Building the Kantorovich potential of four electrons on 9 sites of a body-centred cubic lattice

A finite lattice model has four electrons, at most one per site. With coordinates in units of 1/√3, the sites are A (0,2,0), B (1,1,1), C (3,3,1), D (2,0,2), E (0,2,2), F (2,2,2), G (1,1,3), H (3,1,3), J (2,2,4). The Coulomb pair energy 36/r is rounded to w = 36, 31, 22, 19, 18, 14, 14 at squared distances r² = 1, 4/3, 8/3, 11/3, 4, 19/3, 20/3. The mean occupations are ρ = A 0.95, B 0.55, C 0.8, D 0.25, E 0.45, F 0.45, G 0.2, H 0.2, J 0.15. A plan is a mixture of configurations (lists of occupied sites) with these means, and V is the least mean repulsion of any plan. No quantum state with these occupations has less.

The pair energies are
   B  C  D  E  F  G  H  J
A 36 19 18 31 22 19 14 14
B    22 36 36 36 31 22 19
C       19 19 36 18 22 19
D          22 31 36 36 22
E             31 36 19 22
F                36 36 31
G                   31 36
H                      36

Given any potential u on the sites, call a configuration's repulsion minus its sum of u its net energy. If c is the lowest of the 126 net energies, averaging gives V ≥ c + Σ u_i ρ_i. Start from the Hartree potential Σ_{j≠i} w_ij ρ_j, rounded: u = A 72, B 107, C 71, D 94, E 98, F 110, G 103, H 88, J 83. The lowest is DEFJ, with c = 159 − 94 − 98 − 110 − 83 = −226, so V ≥ −226 + 351.8 = 125.8.

If every lowest configuration has at most k electrons in a set S, but ρ(S) > k, raising u on S by δ gains δ(ρ(S) − k), until a fuller configuration ties. Each step scans many sets for an S with a large gain. It lists the configurations that are lowest, then one that ties with them soonest and its present net energy.
1. S = ACF has ρ = 2.2 but gets 1 from DEFJ. ADFJ has 2 there, at 138 − 72 − 94 − 110 − 83 = −221, so δ = 5. Now u = (77, 107, 76, 94, 98, 115, 103, 88, 83), c = −231, V ≥ 131.8.
2. S = AC has ρ = 1.75 but gets at most 1 from ADFJ, DEFJ. ACDG has 2 there, at 129 − 77 − 76 − 94 − 103 = −221, so δ = 10. Now u = (87, 107, 86, 94, 98, 115, 103, 88, 83), c = −241, V ≥ 139.3.
3. S = ABCEF has ρ = 3.2 but gets at most 3 from ACDG, ACFG, ACGH, ADFJ. ACEF has 4 there, at 158 − 87 − 86 − 98 − 115 = −228, so δ = 13. Now u = (100, 120, 99, 94, 111, 128, 103, 88, 83), c = −280, V ≥ 141.9.
4. S = ABDHJ has ρ = 2.1 but gets 1 from ACEF, ACFG. ADEF has 2 there, at 155 − 100 − 94 − 111 − 128 = −278, so δ = 2. Now u = (102, 122, 99, 96, 111, 128, 103, 90, 85), c = −282, V ≥ 144.1.
5. S = AHJ has ρ = 1.3 but gets 1 from ACEF, ACFG, ADEF, BCEH. ABCJ has 2 there, at 129 − 102 − 122 − 99 − 85 = −279, so δ = 3. Now u = (105, 122, 99, 96, 111, 128, 103, 93, 88), c = −285, V ≥ 145.
6. S = ACDH has ρ = 2.2 but gets at most 2 from ABCJ, ABFJ, ACEF, ACFG, ADEF, BCEH. ABCH has 3 there, at 135 − 105 − 122 − 99 − 93 = −284, so δ = 1. Now u = (106, 122, 100, 97, 111, 128, 103, 94, 88), c = −287, V ≥ 145.2.
7. S = ABCDEG has ρ = 3.2 but gets 3 from ABCH, ABCJ, ACEF, ACEH, ACFG, ADEF, BCEH. ABCG has 4 there, at 145 − 106 − 122 − 100 − 103 = −286, so δ = 1. Now u = (107, 123, 101, 98, 112, 128, 104, 94, 88), c = −290, V ≥ 145.4.
8. S = BCDF has ρ = 2.05 but gets at most 2 from ABCG, ABCH, ABCJ, ACDE, ACEF, ACEH, ACFG, ADEF, BCEH. ACDF has 3 there, at 145 − 107 − 101 − 98 − 128 = −289, so δ = 1. Now u = (107, 124, 102, 99, 112, 129, 104, 94, 88), c = −292, V ≥ 145.45.

The lowest configurations can now be mixed into ρ, and such a plan attains the bound:
probability | configuration | repulsion | sum of u
0.2 | ABCG | 36 + 19 + 19 + 22 + 31 + 18 = 145 | 437
0.2 | ACEF | 19 + 31 + 22 + 19 + 36 + 31 = 158 | 450
0.2 | ADEF | 18 + 31 + 22 + 22 + 31 + 31 = 155 | 447
0.15 | ABCH | 36 + 19 + 14 + 22 + 22 + 22 = 135 | 427
0.15 | ABCJ | 36 + 19 + 14 + 22 + 19 + 19 = 129 | 421
0.05 | ACDF | 19 + 18 + 22 + 19 + 36 + 31 = 145 | 437
0.05 | BCEH | 22 + 36 + 22 + 19 + 22 + 19 = 140 | 432
Hence V = 0.2·145 + 0.2·158 + 0.2·155 + 0.15·135 + 0.15·129 + 0.05·145 + 0.05·140 = 145.45, which is 30.2 below the mean field, Σ_{i<j} w_ij ρ_i ρ_j ≈ 175.65. Relative to that 30.2, the gap was 65% initially, 20% after step 2, 4.5% after step 4, 0.83% after step 6 and 0.17% after step 7.